Three protons and five neutrons in the 0f7/2 shell with a repulsion in J = 6 pairs alone: bounds on the lowest I = 0, T = 1 level

Three protons and five neutrons occupy one j = 7/2 orbit, a finite basis of 16 states. In MeV,
H = n₆,
where n_J counts the pairs of angular momentum J = 0, …, 7 (isospin 1 for even J, 0 for odd). The lowest level thus has as few J = 6 pairs as its quantum numbers permit. Bound E, the lowest of the two levels with total spin I = 0 and isospin T = 1.

Bounds are rounded outwards (lower ones down, upper ones up). Gaps and percentages come from the printed numbers.

⟨H⟩ depends only on the mean n_J ≥ 0, so minimizing it under any conditions that every state obeys bounds E from below. There are 8·7/2 = 28 pairs, so E ≥ 28·0 = 0. Written as a sum over pairs, T² fixes Y = n₀ + n₂ + n₄ + n₆ at T(T + 1)/2 + 3·8·6/8 = 19. Likewise I² fixes X = 2 n₁ + 6 n₂ + 12 n₃ + 20 n₄ + 30 n₅ + 42 n₆ + 56 n₇ at I(I + 1) + 8·6·j(j + 1) = 756. These sum rules still give 0.00, at n₄ = 19, n₅ = 64/13 and n₇ = 53/13.

The square of the rank-k multipole operator (k = 2, …, 7) can't be negative. Recoupled into pairs, it is G_k = 8 + 2 Σ R_k(J) n_J ≥ 0, with R_k(J) = −8(−1)^J{7/2 7/2 J; 7/2 7/2 k} (a 6j symbol). The isovector one (k ≥ 1) is G′_k = 24 + 2 (Σ_(J even) − 3 Σ_(J odd)) R_k(J) n_J ≥ 0. The SO(5) quasi-spin Casimir gives n₀ = [(8 − v)(14 − v)/4 + t(t + 1) − 2]/8 at seniority v and reduced isospin t. State counting allows (v, t) = (6, 1), so n₀ = 1/2.

Of these 15 inequalities the minimum violates six. Each step imposes the violated one that raises the bound most. Only the closest runners-up are named, and bounds come from the unrounded minima.
1. G′₁ = 24 − (126 n₀ − 354 n₁ + 102 n₂ − 234 n₃ + 46 n₄ − 18 n₅ − 42 n₆ + 294 n₇)/63 is −7.49 there. Imposing G′₁ ≥ 0 gives E ≥ 1.34, at n₄ = 777/44, n₅ = 315/52, n₆ = 59/44 and n₇ = 153/52. In its place, G₂ (which was −6.0) would give no gain, G₅ (which was −5.2) would give no gain and G₆ (which was −3.4) would give no gain.
2. G₅ = 8 − (6006 n₀ + 286 n₁ − 3146 n₂ + 78 n₃ + 2678 n₄ − 2178 n₅ + 742 n₆ − 98 n₇)/3003 is −3.59 there. Imposing G₅ ≥ 0 gives E ≥ 2.31, at n₂ = 55/36, n₄ = 667/44, n₅ = 315/52, n₆ = 229/99 and n₇ = 153/52. In its place, n₀ ≥ 1/2 would give 1.79, G₆ (which was −2.3) would give 1.37 and G₂ (which was −8.3) would give no gain.
3. G₆ = 8 + (858 n₀ − 286 n₁ − 286 n₂ + 442 n₃ − 286 n₄ + 106 n₅ − 22 n₆ + 2 n₇)/429 is −1.73 there. Imposing G₆ ≥ 0 gives E ≥ 2.86, at n₀ ≈ 0.523, n₂ ≈ 1.64, n₄ ≈ 13.97, n₅ = 315/52, n₆ ≈ 2.86 and n₇ = 153/52. In its place, n₀ ≥ 1/2 would give 2.83.
4. G₂ = 8 + (210 n₀ + 170 n₁ + 98 n₂ + 10 n₃ − 70 n₄ − 110 n₅ − 70 n₆ + 98 n₇)/105 is −4.24 there. Imposing G₂ ≥ 0 gives E ≥ 2.98, at n₀ = 11/92, n₂ ≈ 2.41, n₃ ≈ 1.63, n₄ ≈ 13.49, n₅ ≈ 3.30, n₆ ≈ 2.98 and n₇ ≈ 4.07. In its place, G′₅ (which was −2.0) would give 2.89.
5. Imposing n₀ ≥ 1/2 gives E ≥ 3.20, at n₀ = 1/2, n₁ = 5/12, n₂ = 53/24, n₃ = 49/88, n₄ = 144/11, n₅ = 17/4, n₆ ≈ 3.20 and n₇ ≈ 3.78.
Now all 15 hold. The linear program's multipliers give a certificate, in which no term after the first is negative in this sector. Using Σ n_J = 28,
H = 845/264 + (105/704) G′₁ + (13/64) G₅ + (13/192) G₆ + (175/2112) G₂ + (19/33) (n₀ − 1/2) + (19/24) (Y − 19) + (13/462) (X − 756) ≥ 845/264.
Leaving out one group at a time, the linear program falls to 1.70 without the G′_k, to 1.79 without the odd-rank G_k, to 2.97 without the even-rank G_k and to 2.98 without seniority.

Trial states in this sector bound E from above. One of greatest G₂, with n_J ≈ 0.50, 0.66, 4.74, 2.92, 5.56, 2.60, 8.20, 2.81, gives E ≤ 8.21. The best I = 0, T = 1 vector in 256 determinants (0.1 s), with n_J ≈ 0.50, 0.36, 3.74, 1.88, 8.97, 3.51, 5.80, 3.26, gives E ≤ 5.80. The best vector's excess of 2.60 MeV over 3.20 comes from the certificate's terms (multiplier times value in the unrounded state), led by (105/704)·9.07 for G′₁ (52%), (13/64)·4.05 for G₅ (32%), (175/2112)·2.77 for G₂ (9%) and (13/192)·2.81 for G₆ (7%).

For O of the form a†a†a† (T1) or a†a†a (T2), the three-body terms of O†O + OO† ≥ 0 cancel, which leaves 37 matrix conditions on the n_J, of size ≤ 8. Step 5 violates 16, above all T2 at rank 11/2 and isospin 1/2. That one implies −61 n₀ + 44 n₁ + 120 n₂ + 29 n₃ − 57 n₄ + 20 n₅ − n₆ + 40 n₇ ≥ 0, where step 5 has −244, and this cut alone gives 3.77. With all 37, a minimum (uncertified) has n_J ≈ 0.50, 0.43, 3.56, 1.86, 10.20, 2.59, 4.74, 4.12.
conditions | E ≥ | gap | time
sum rules | 0.00 | 192% | <1 ms
linear program | 3.20 | 86% | 3 ms
+ T1 | 3.79 | 67% | 30 ms
+ T2 | 4.74 | 35% | 70 ms
Gaps to the upper bound are shares of the 3.02 MeV of binding below 8.82, the mean energy of all T = 1 states. So 4.74 ≤ E ≤ 5.80 MeV, with the lower bound from the T2 row, whose own certificate isn't printed.

Nearby spins have these numbers of levels, two lower bounds and upper bound.
I | levels | linear program | + T1, T2 | E ≤
0 | 2 | 3.20 | 4.74 | 5.80
1 | 11 | 3.11 | 4.55 | 5.02
2 | 13 | 3.22 | 4.59 | 5.48
3 | 21 | 3.39 | 4.69 | 5.31
4 | 20 | 3.61 | 4.86 | 6.18
5 | 23 | 3.90 | 5.12 | 6.03
6 | 20 | 4.23 | 5.47 | 6.19
7 | 20 | 4.63 | 5.88 | 6.94
The lowest T = 1 level lies at or below 5.02. Run on all 16 possible spins, listed or not, the linear program leaves I ≤ 7 for it, the least bound among the rest being 5.08 at I = 8. Adding T1 and T2 leaves I ≤ 4, the least bound among the rest being 5.08 at I = 8, where only the linear program was run.